Cluster expansion of a lattice gas on the hexagonal diamond lattice: how to share the energy among clusters

The infinite hexagonal diamond lattice has sites (1,0,−1), (0,0,0), (0,0,3), (1,0,4), repeated with periods (1,1,0), (−1,2,0) and (0,0,8), with metric R² = 8x² + 8xy + 8y² + z². Each site has an occupation n = 0 or 1, and H = Σ V nᵢnⱼ + Σ W nᵢnⱼnₖ − Σ μ nᵢ, counting each pair once, with couplings labelled by symmetry class. W₁ acts on every image of the triangle (1,0,−1), (0,0,0), (0,0,3) (3 per site). W₂ acts on every image of the triangle (1,0,−1), (0,0,0), (1,1,0) (3 per site).

class | R² | example | pairs per site
1 | 9 | (1,0,−1) to (0,0,0), Δz = ±1 | 3/2
1′ | 9 | (0,0,0) to (0,0,3), Δz = ±3 | 1/2

Bound the ground-state energy per site, E₀, for (V₁, V₁′, W₁, W₂, μ) = (6, 4, 2, 1, 39), (8, 1, −3, 1, 14) and (4, 4, 1, 1, 17).

With spatial averages θ = ⟨n⟩, P = ⟨nᵢnⱼ⟩ and T = ⟨nᵢnⱼnₖ⟩, the energy per site is E = (3/2)V₁P₁ + (1/2)V₁′P₁′ + 3W₁T₁ + 3W₂T₂ − μθ. If a cluster's energy ε averages to E over its symmetry images, then E₀ ≥ min ε. Equal shares divide each coefficient by the number of such terms in the cluster. Optimized shares, from a linear program, move weight between terms that are congruent under the lattice's symmetries. Consistent marginals also allow differences of congruent products that are not in H, which average to zero too. Every bound is checked exactly on all states. The clusters need not be nested, and a site's letter also stands for its value.

sites | cluster | terms in θ, P₁, P₁′, T₁, T₂ | states up to symmetry
5 | a (1,0,−4), b (1,0,−1), c (2,−1,0), d (0,0,0), e (1,1,0) | 5, 3, 1, 3, 3 | 16
8 | a (1,0,−1), b (2,−1,0), c (0,0,0), d (1,1,0), e (2,−1,3), f (0,0,3), g (1,1,3), k (1,0,4) | 8, 6, 3, 6, 6 | 46
10 | a (1,0,−4), b (1,0,−1), c (2,−1,0), d (0,0,0), e (1,1,0), f (2,−1,3), g (0,0,3), k (1,1,3), l (1,0,4), m (1,0,7) | 10, 6, 5, 12, 6 | 172
12 | a (1,0,−1), b (−1,1,−1), c (0,2,−1), d (0,0,0), e (1,1,0), f (−1,2,0), g (0,0,3), k (1,1,3), l (−1,2,3), m (1,0,4), o (−1,1,4), p (0,2,4) | 12, 12, 3, 12, 12 | 430

The 5-site cluster can be checked by hand. The table below lists its states up to symmetry, with their sums of the terms in θ, P₁, P₁′, T₁, T₂, and their energies.
For (6, 4, 2, 1, 39), equal shares for (θ, P₁, P₁′, T₁, T₂) are (−39/5, 3, 2, 2, 1), which gives ε₁ ≥ −156/5. Adding (88/35)(c + d + e) − (342/35)b + (78/35)a, which averages to 0, gives ε₁′ ≥ −150/7.
For (8, 1, −3, 1, 14), equal shares are (−14/5, 4, 1/2, −3, 1), which gives ε₂ ≥ −56/5. Adding (7/40)(c + d + e) − (133/40)b + (14/5)a, which averages to 0, gives ε₂′ ≥ −63/8.
For (4, 4, 1, 1, 17), equal shares are (−17/5, 2, 2, 1, 1), which gives ε₃ ≥ −68/5. Adding (44/35)(c + d + e) − (176/35)b + (44/35)a, which averages to 0, gives ε₃′ ≥ −60/7.

abcde | sums of its terms | 5ε₁ | 7ε₁′ | 10ε₂ | 8ε₂′ | 5ε₃ | 7ε₃′
00000 | 0, 0, 0, 0, 0 | 0 | 0 | 0 | 0 | 0 | 0
00001 | 1, 0, 0, 0, 0 | −39 | −37 | −28 | −21 | −17 | −15
00011 | 2, 0, 0, 0, 0 | −78 | −74 | −56 | −42 | −34 | −30
00111 | 3, 0, 0, 0, 0 | −117 | −111 | −84 | −63 | −51 | −45
01000 | 1, 0, 0, 0, 0 | −39 | −123 | −28 | −49 | −17 | −59
01001 | 2, 1, 0, 0, 0 | −63 | −139 | −16 | −38 | −24 | −60
01011 | 3, 2, 0, 0, 1 | −82 | −148 | 6 | −19 | −26 | −54
01111 | 4, 3, 0, 0, 3 | −96 | −150 | 38 | 8 | −23 | −41
10000 | 1, 0, 0, 0, 0 | −39 | −39 | −28 | 0 | −17 | −15
10001 | 2, 0, 0, 0, 0 | −78 | −76 | −56 | −21 | −34 | −30
10011 | 3, 0, 0, 0, 0 | −117 | −113 | −84 | −42 | −51 | −45
10111 | 4, 0, 0, 0, 0 | −156 | −150 | −112 | −63 | −68 | −60
11000 | 2, 0, 1, 0, 0 | −68 | −148 | −51 | −45 | −24 | −60
11001 | 3, 1, 1, 1, 0 | −82 | −150 | −69 | −58 | −26 | −54
11011 | 4, 2, 1, 2, 1 | −91 | −145 | −77 | −63 | −23 | −41
11111 | 5, 3, 1, 3, 3 | −95 | −133 | −75 | −60 | −15 | −21

For (6, 4, 2, 1, 39), take vacancies only where z ≡ 0, 1 mod 6 (12-site cell, space group P6₃/mmc). Its moments (θ, P₁, P₁′, T₁, T₂) are (2/3, 1/3, 1/3, 0, 1/3), so E₀ ≤ −64/3. The table gives a lowest state of each cluster under equal shares, and its lower bounds. Gaps, in brackets, are relative to the ordering energy (a uniformly random configuration’s energy minus this one’s), −125/8 + 64/3 = 137/24. An entry “same” repeats the bound to its left.

sites | lowest state | equal | optimized | marginals
5 | 10111 | −156/5 (173%) | −150/7 (1.7%) | same
8 | 01111110 | −109/4 (104%) | −22 (12%) | same
10 | 1011111101 | −30 (152%) | −278/13 (0.90%) | same
12 | 111001110111 | −95/4 (42%) | −408/19 (2.5%) | −322/15 (2.3%)

So −278/13 ≤ E₀ ≤ −64/3. On 5 sites equal shares pick 10111, which, averaged over the cluster's symmetries, gives ⟨b⟩ = 0 but ⟨c⟩ = 1, although these are congruent. On 12 sites optimized shares still allow 000111111000 (1/19), 011110111011 (12/19) and 111001110111 (6/19), which give ⟨abdef⟩ = 2/19 but ⟨abcde⟩ = 1/19.

For (8, 1, −3, 1, 14), take vacancies only at (0,2,−1), (0,0,0), (0,0,3), (0,2,4), with periods (0,0,8), (2,2,0), (−2,4,0) (16-site cell, space group P6₃/mmc). Its moments are (3/4, 1/2, 3/4, 1/2, 1/4), so E₀ ≤ −63/8. Gaps, in brackets, are relative to the ordering energy, −37/8 + 63/8 = 13/4. Consistent marginals gain nothing over optimized shares on these clusters.

sites | lowest state | equal | optimized
5 | 10111 | −56/5 (102%) | −63/8
8 | 01111110 | −10 (65%) | −95/12 (1.3%)
10 | 1011111101 | −109/10 (93%) | −63/8
12 | 011110110011 | −8 (3.8%) | same

So E₀ = −63/8.

For (4, 4, 1, 1, 17), take particles only where z ≡ 0 mod 2 (4-site cell, space group P6₃mc). Its moments are (1/2, 0, 0, 0, 0), so E₀ ≤ −17/2. Gaps, in brackets, are relative to the ordering energy, −23/4 + 17/2 = 11/4. Consistent marginals gain nothing over optimized shares on these clusters.

sites | lowest state | equal | optimized
5 | 10111 | −68/5 (185%) | −60/7 (2.6%)
8 | 01111110 | −43/4 (82%) | −17/2
10 | 1011111101 | −62/5 (142%) | −17/2
12 | 011110001111 | −109/12 (21%) | −17/2

So E₀ = −17/2.

The linear programs for the two largest clusters took 0.07 s on 10 sites and 0.1 s on 12 sites.